Seven protons and seven neutrons in the 0h11/2 shell with an attraction in J = 10 pairs alone: bounds on the lowest I = 1, T = 0 level

Seven protons and seven neutrons occupy one j = 11/2 orbit, a finite basis of 24 states. In MeV,
H = −n₁₀,
where n_J counts the pairs of angular momentum J = 0, …, 11 (isospin 1 for even J, 0 for odd). The lowest level thus has as many J = 10 pairs as its quantum numbers permit. Bound E, the lowest of the 140 levels with total spin I = 1 and isospin T = 0.

After allowing for any numerical error, bounds are rounded outwards (lower ones down, upper ones up), and the certificate's collected terms down. Gaps and percentages come from the printed numbers.

⟨H⟩ depends only on the mean n_J ≥ 0, so minimizing it under any conditions that every state obeys bounds E from below. There are 14·13/2 = 91 pairs, so E ≥ 91·(−1) = −91. Written as a sum over pairs, T² fixes Y = n₀ + n₂ + n₄ + n₆ + n₈ + n₁₀ at T(T + 1)/2 + 3·14·12/8 = 63. Likewise I² fixes X = 2 n₁ + 6 n₂ + 12 n₃ + 20 n₄ + 30 n₅ + 42 n₆ + 56 n₇ + 72 n₈ + 90 n₉ + 110 n₁₀ + 132 n₁₁ at I(I + 1) + 14·12·j(j + 1) = 2 + 6006 = 6008. These sum rules give −54.11, at n₀ = 489/55, n₁ = 28 and n₁₀ ≈ 54.11.

The square of the rank-k multipole operator (k = 2, …, 11) can't be negative. Recoupled into pairs, it is G_k = 14 + 2 Σ R_k(J) n_J ≥ 0, with R_k(J) = −12(−1)^J{11/2 11/2 J; 11/2 11/2 k} (a 6j symbol). The isovector one (k ≥ 1) is G′_k = 42 + 2 (Σ_(J even) − 3 Σ_(J odd)) R_k(J) n_J ≥ 0. The ten holes form pairs too. In a channel of w = 2J + 1 (singlet) or 3(2J + 1) (triplet) states, reordering the operators counts h_J = n_J + w(1 − 2·14/24) ≥ 0 of them, so n₀ ≥ 1/2, n₁ ≥ 1/2, n₂ ≥ 5/2, n₃ ≥ 7/6, n₄ ≥ 9/2, n₅ ≥ 11/6, n₆ ≥ 13/2, n₇ ≥ 5/2, n₈ ≥ 17/2, n₉ ≥ 19/6, n₁₀ ≥ 21/2 and n₁₁ ≥ 23/6. The SO(5) quasi-spin Casimir gives n₀ = [(14 − v)(16 − v)/4 + t(t + 1)]/12 at seniority v and reduced isospin t. State counting allows (v, t) = (2, 0), (4, 1), (6, 2), (6, 0), (8, 1) and (10, 0), with n₀ = 7/2, 8/3, 13/6, 5/3, 7/6 and 1/2, so n₀ ≤ 7/2.

Of these 34 inequalities the minimum violates 18. Each step imposes the violated one that raises the bound most. Only the closest runners-up are named, and bounds come from the unrounded minima.
1. G₃ = 14 − (6006 n₀ + 4998 n₁ + 3198 n₂ + 1006 n₃ − 1058 n₄ − 2450 n₅ − 2730 n₆ − 1722 n₇ + 294 n₈ + 2358 n₉ + 2574 n₁₀ − 2178 n₁₁)/3003 is −96.8 there. Imposing G₃ ≥ 0 gives E ≥ −44.36, at n₃ ≈ 4.68, n₄ ≈ 18.64, n₅ ≈ 23.32 and n₁₀ ≈ 44.36. In its place, G′₁₁ (which was −118) would give −47.09, n₈ ≥ 17/2 would give −48.55 and n₁₁ ≥ 23/6 would give −49.58.
2. G₄ = 14 + (6006 n₀ + 4326 n₁ + 1614 n₂ − 1058 n₃ − 2593 n₄ − 2345 n₅ − 525 n₆ + 1659 n₇ + 2373 n₈ + 333 n₉ − 2871 n₁₀ + 1089 n₁₁)/3003 is −64.4 there. Imposing G₄ ≥ 0 gives E ≥ −35.42, at n₁ ≈ 11.13, n₅ ≈ 0.505, n₆ ≈ 27.59, n₇ ≈ 16.37 and n₁₀ ≈ 35.41. In its place, n₈ ≥ 17/2 would give −39.76, n₁₁ ≥ 23/6 would give −40.72 and n₉ ≥ 19/6 would give −41.89.
3. G₅ = 14 − (14586 n₀ + 8466 n₁ − 102 n₂ − 5950 n₃ − 5695 n₄ − 307 n₅ + 4953 n₆ + 4269 n₇ − 2445 n₈ − 5625 n₉ + 4851 n₁₀ − 1089 n₁₁)/7293 is −50.8 there. Imposing G₅ ≥ 0 gives E ≥ −29.27, at n₂ ≈ 4.48, n₃ ≈ 4.07, n₄ ≈ 14.11, n₇ ≈ 23.93, n₈ ≈ 15.15 and n₁₀ ≈ 29.27. In its place, n₈ ≥ 17/2 would give −33.15.
4. G₆ = 14 + (4862 n₀ + 2006 n₁ − 1258 n₂ − 2210 n₃ − 425 n₄ + 1651 n₅ + 1203 n₆ − 1209 n₇ − 1335 n₈ + 1885 n₉ − 803 n₁₀ + 121 n₁₁)/2431 is −24.4 there. Imposing G₆ ≥ 0 gives E ≥ −27.83, at n₀ ≈ 3.51, n₃ ≈ 3.22, n₄ ≈ 6.83, n₅ ≈ 15.52, n₇ ≈ 9.26, n₈ ≈ 24.83 and n₁₀ ≈ 27.82. In its place, n₉ ≥ 19/6 would give −28.03.
5. G₇ = 14 − (461890 n₀ + 100130 n₁ − 204782 n₂ − 132430 n₃ + 127585 n₄ + 135185 n₅ − 114855 n₆ − 107031 n₇ + 182055 n₈ − 102985 n₉ + 27775 n₁₀ − 3025 n₁₁)/230945 is −22.7 there. Imposing G₇ ≥ 0 gives E ≥ −26.81, at n₁ ≈ 2.98, n₃ ≈ 9.29, n₅ ≈ 9.70, n₆ ≈ 12.96, n₇ ≈ 3.20, n₈ ≈ 23.24, n₉ ≈ 2.83 and n₁₀ ≈ 26.80. In its place, n₁₁ ≥ 23/6 would give −26.99.
6. Imposing n₁₁ ≥ 23/6 gives E ≥ −26.56, at n₁ ≈ 3.75, n₂ ≈ 1.80, n₃ ≈ 9.99, n₅ ≈ 10.08, n₆ ≈ 12.84, n₈ ≈ 21.80, n₉ ≈ 0.343, n₁₀ ≈ 26.56 and n₁₁ = 23/6. In its place, n₄ ≥ 9/2 would give −26.62.
7. Imposing n₉ ≥ 19/6 gives E ≥ −26.00, at n₀ ≈ 1.92, n₂ ≈ 7.14, n₄ ≈ 10.58, n₅ ≈ 8.73, n₆ ≈ 3.22, n₇ ≈ 12.27, n₈ ≈ 14.15, n₉ = 19/6, n₁₀ ≈ 26.00 and n₁₁ = 23/6. In its place, n₄ ≥ 9/2 would give −26.38.
8. Imposing n₆ ≥ 13/2 gives E ≥ −25.99, at n₁ ≈ 4.81, n₂ ≈ 2.40, n₃ ≈ 1.15, n₄ ≈ 13.68, n₅ ≈ 4.11, n₆ = 13/2, n₇ ≈ 10.93, n₈ ≈ 14.43, n₉ = 19/6, n₁₀ ≈ 25.98 and n₁₁ = 23/6. In its place, G′₃ (which was −30) would give −26.00.
9. G′₄ = 42 + (6006 n₀ − 12978 n₁ + 1614 n₂ + 3174 n₃ − 2593 n₄ + 7035 n₅ − 525 n₆ − 4977 n₇ + 2373 n₈ − 999 n₉ − 2871 n₁₀ − 3267 n₁₁)/3003 is −16.4 there. Imposing G′₄ ≥ 0 gives E ≥ −25.99, at n₀ ≈ 1.24, n₁ ≈ 2.74, n₂ ≈ 2.74, n₃ ≈ 2.66, n₄ ≈ 12.06, n₅ ≈ 4.78, n₆ = 13/2, n₇ ≈ 10.82, n₈ ≈ 14.47, n₉ = 19/6, n₁₀ ≈ 25.98 and n₁₁ = 23/6. In its place, n₀ ≥ 1/2 would give −25.99.
Now all 34 hold. For a certificate, subtract the conditions with rounded multipliers, collect terms, and give all 91 pairs the lowest coefficient:
H ≥ H − 0.2161 G₃ − 0.28 G₄ − 0.1929 G₅ − 0.07778 G₆ − 0.01509 G₇ − 0.2044 h₁₁ − 0.2184 h₉ − 0.005129 h₆ − 0.0001439 G′₄ + 0.0004149 (Y − 63) + 0.004758 (X − 6008)
≥ −38.0560 + 0.1327 n₀ + 0.1327 n₁ + 0.1326 n₂ + 0.1326 n₃ + 0.1326 n₄ + 0.1326 n₅ + 0.1326 n₆ + 0.1326 n₇ + 0.1327 n₈ + 0.1326 n₉ + 0.1326 n₁₀ + 0.1326 n₁₁
≥ −38.0560 + 91·0.1326 ≥ −25.99.
Leaving out one group at a time, the linear program falls to −31.45 without the even-rank G_k, to −31.05 without the odd-rank G_k, to −26.51 without the hole pairs and by just 0.001 (before rounding) without the G′_k, and can spare seniority.

Trial states in this sector bound E from above. One of greatest G₂, with n_J ≈ 1.42, 1.74, 7.80, 3.33, 9.97, 3.67, 11.53, 3.92, 11.90, 5.21, 20.37, 10.14, gives E ≤ −20.37. The best I = 1, T = 0 vector in 27,987 determinants (23 s), with n_J ≈ 0.94, 1.34, 4.43, 3.32, 7.93, 5.57, 11.37, 7.28, 15.82, 6.45, 22.51, 4.03, gives E ≤ −22.51. The best vector's excess of 3.48 MeV over −25.99 comes from the certificate's terms (multiplier times value in the unrounded state), led by 0.28·3.03 for G₄ (24%), 0.2184·3.28 for h₉ (21%), 0.1929·3.67 for G₅ (20%), 0.2161·2.91 for G₃ (18%) and 0.07778·5.16 for G₆ (12%).

For O of the form a†a†a† (T1) or a†a†a (T2), the three-body terms of O†O + OO† ≥ 0 cancel, which leaves 61 matrix conditions on the n_J, of size ≤ 12. Step 9 violates 34, above all T2 at rank 3/2 and isospin 1/2. That one implies 69 n₀ + 15 n₁ + 18 n₂ − 2 n₃ − 21 n₄ + 15 n₅ + 43 n₆ + 2 n₇ + 2 n₈ + 32 n₉ − 29 n₁₀ + 9 n₁₁ ≥ 0, where step 9 has −298, and this cut alone gives −25.91. With all 61, a minimum (uncertified) has n_J ≈ 0.68, 2.30, 3.55, 4.78, 6.89, 6.16, 10.99, 6.20, 16.71, 4.72, 24.17, 3.83.
conditions | E ≥ | gap | time
sum rules | −54.11 | 1285% | <1 ms
linear program | −25.99 | 141% | 10 ms
+ T1 | −25.53 | 123% | 30 ms
+ T2 | −24.18 | 68% | 80 ms
Gaps to the upper bound are shares of the 2.46 MeV of binding below −20.05, the mean energy of all T = 0 states. So −24.18 ≤ E ≤ −22.51 MeV, with the lower bound from the T2 row, whose own certificate isn't printed.

Nearby spins have these numbers of levels, two lower bounds and upper bound.
I | levels | linear program | + T1, T2 | E ≤
0 | 24 | −25.98 | −24.17 | −20.61
1 | 140 | −25.99 | −24.18 | −22.51
2 | 182 | −26.01 | −24.20 | −21.91
3 | 288 | −26.04 | −24.23 | −22.73
4 | 316 | −26.07 | −24.27 | −22.24
5 | 403 | −26.12 | −24.33 | −23.61
6 | 412 | −26.18 | −24.39 | −23.12
7 | 473 | −26.24 | −24.45 | −23.05
A further trial vector, of unrestricted spin, puts the lowest T = 0 level at or below −26.51. Run on all 35 possible spins, listed or not, the linear program leaves 11 ≤ I ≤ 35 for it, the least bound among the rest being −26.50 at I = 10. Adding T1 and T2 leaves I = 32, 33 or 35, the least bound among the rest being −26.48 at I = 31.